Pairing the squares of a quadratic Hamiltonian

A particle in the plane has coordinates x, y and momenta p, q, with [x, p] = [y, q] = i. Find the lowest energy E₀ of H = (−y + p + q)² + q² + x² + (−2x + 3y − p)².

E₀ is rounded down, and the product state's energy is rounded up. Percentages come from the rounded numbers as printed.

Number the squared operators in order, with [Lⱼ, Lₖ] = icⱼₖ. Then Lⱼ² + Lₖ² ≥ |cⱼₖ|, the difference being (Lⱼ ± iLₖ)†(Lⱼ ± iLₖ). The pairings give
  c₁₂ = −1 and c₃₄ = −1: H ≥ 2
  c₁₃ = −1 and c₄₂ = 3: H ≥ 4
  c₁₄ = 2 − 3 = −1 and c₂₃ = 0: H ≥ 1

Rotating L₂, L₃ and L₄ keeps H, and turns the first pairing's bound into n·(e ± b) for any unit vector n, where e and b are the two columns above. A rotation of all four makes two pairs that commute with each other, so the best n is sharp. Here e + b = (−2, 2, −1) and e − b = (0, −4, −1), with squared lengths 9 and 17. So E₀ = √17 > 4.123.

With symmetrized products, H = 5x² − 12xy + 4xp + 10y² − 8yp − 2yq + 2p² + 2pq + 2q². The best centred product state has √(5·2 − 2²) + √(10·2 − 1²) = √19 + √6 < 6.809, which is 65% too high, while the best plain pairing, 4, is 3.0% too low.